Sturmian bounds for H₁₆¹⁵⁺ as a twisted octagonal prism

Nuclei 1–8 (charge 1) are at height z = 0.48, 1.04 from the z axis, at azimuths 45/8°, 405/8°, …, 2565/8°; nuclei 9–16 (charge 1) are at height z = −0.48, 1.04 from the z axis, at azimuths −45/8°, 315/8°, …, 2475/8°. They are held fixed. An electron in ℝ³, at distances r₁, …, r₁₆ from them, has H = −½Δ − 1/r₁ − … − 1/r₁₆ in atomic units. We enclose its ground energy E.

Bounds are rounded outwards (lower ones down, upper ones up). Gaps come from the printed bounds.

The point group D₈ makes all 16 sites equivalent. The table gives the distances Rᵢⱼ, the potential of the other charges Zⱼ, and ⟨H⟩ (rounded up) in each nucleus's own 1s orbital. Distances, overlaps and matrices are shown rounded, but used unrounded.
site | to 1–16 | Σ Zⱼ/Rᵢⱼ | 1s energy
1 | 0.796 (×2), 0.981, 1.13, 1.37, 1.47 (×2), 1.63, 1.87, 1.92 (×2), 2.07, 2.08, 2.21, 2.28 | 10.5 | −9.11
Site 1 gives E ≤ −9.11, and merging all 16 units of charge gives E ≥ −128.

In the inner product of −½Δ + k²/2, k/rᵢ = Σₙ Pᵢₙ/n, where Pᵢₙ projects on the n² Sturmians of shell n about site i (hydrogen orbitals, all with exponent k). So H ≥ −k²/2 exactly when K = Σ ZᵢPᵢₙ/n is at most k (Birman–Schwinger). Past shell N, replacing 1/n by 1/(N+1) raises K and gives a lower bound on E, while replacing it by 0 gives an upper bound. As Σₙ Pᵢₙ = 1, either leaves a finite matrix.

For N = 1, K ≤ 8 + ½Σ ZᵢPᵢ₁, and that sum's nonzero eigenvalues are those of Mᵢⱼ = S(Rᵢⱼ)Zⱼ, with the overlap S(R) = (1+kR)e^(−kR). For a positive v, the top one lies between the least and greatest (Mv)ᵢ/vᵢ (Collatz–Wielandt). At k = 8.6, S(0.796) = 0.0083, S(0.981) = 0.0020, S(1.13) = 0.00062 and the rest are under 0.0005. Each row sums to 1 + 2×0.0083 + 0.0020 + 0.00062 + …, which unrounded is at most 1.020. So K ≤ 8 + 1.020/2 ≤ 8.6, and E ≥ −36.98.
For the upper bound, K ≥ Σ ZᵢPᵢ₁. At k = 2.7, S(0.796) = 0.367, S(0.981) = 0.258, S(1.13) = 0.190, S(1.37) = 0.116, S(1.47) = 0.094, S(1.63) = 0.066, S(1.87) = 0.039, S(1.92) = 0.035, S(2.07) = 0.025, S(2.08) = 0.024, S(2.21) = 0.018 and S(2.28) = 0.015. Each row sums to 1 + 2×0.367 + 0.258 + 0.190 + 0.116 + 2×0.094 + 0.066 + 0.039 + 2×0.035 + 0.025 + 0.024 + 0.018 + 0.015, which unrounded is at least 2.740. So K reaches 2.740 ≥ 2.7, and E ≤ −3.645.

More shells, with k tuned, give these bounds in interval arithmetic. Only functions invariant under D₈ are needed, as the ground state is positive.
N | functions | tail 16/(N+1) | lower | upper | gap/(−E) | time
1 | 1 | 8 | −36.3 | −3.6 | 264% | 10 ms
2 | 5 | 16/3 | −18.8 | −6.2 | 102% | 10 ms
3 | 14 | 4 | −14.0 | −8.6 | 44% | 10 ms
4 | 30 | 16/5 | −12.8 | −10.6 | 18% | 20 ms
6 | 91 | 16/7 | −12.44 | −12.25 | 1.5% | 30 ms
8 | 204 | 16/9 | −12.418 | −12.389 | 0.23% | 0.1 s
12 | 650 | 16/13 | −12.4113 | −12.4046 | 0.054% | 0.7 s
16 | 1496 | 16/17 | −12.4099 | −12.4070 | 0.023% | 5.8 s
17 | 1785 | 8/9 | −12.4098 | −12.4073 | 0.020% | 10 s
From N = 8 to 17 the gap falls like N^−3.3. The upper bound passes site 1's −9.11 by N = 4. An uncertified Ritz calculation in 516 Gaussians gives −12.4073.

A cut only misprices the weight beyond it. Here, uncertified, are the N = 17 trial state's weights ⟨Pᵢₙ⟩ in percent, the Gaussians' ⟨1/rᵢ⟩ = −∂E/∂Zᵢ, and the same derivative of the N = 2 lower bound.
site | n=1 | 2 | 3 | 4 | 5 | 6 | n>6 | ⟨1/rᵢ⟩ | at N=2
1 | 4.0 | 13.3 | 24.1 | 26.4 | 19.1 | 9.6 | 3.5 | 0.862 | 2.12
So ⟨−½Δ⟩ ≈ −12.41 + 16×0.862 ≈ 1.4.

Multiplying every length by t, at N = 12, with the nuclear repulsion U ≥ 84.35/t:
t | E | gap/(−E) | E + U at least
0.25 | [−38.4627, −38.4584] | 0.011% | 298
0.5 | [−22.4814, −22.4764] | 0.022% | 146
0.75 | [−15.9688, −15.9630] | 0.036% | 96.4
1 | [−12.4113, −12.4046] | 0.054% | 71.9
1.25 | [−10.1636, −10.1559] | 0.076% | 57.3
1.5 | [−8.6128, −8.6036] | 0.11% | 47.6
2 | [−6.611, −6.597] | 0.21% | 35.5
E rises with t (Lieb–Simon), so each row's lower bound holds out to the next, starting from −128 at t = 0. That keeps E + U above hydrogen's −0.5 for all t ≤ 2.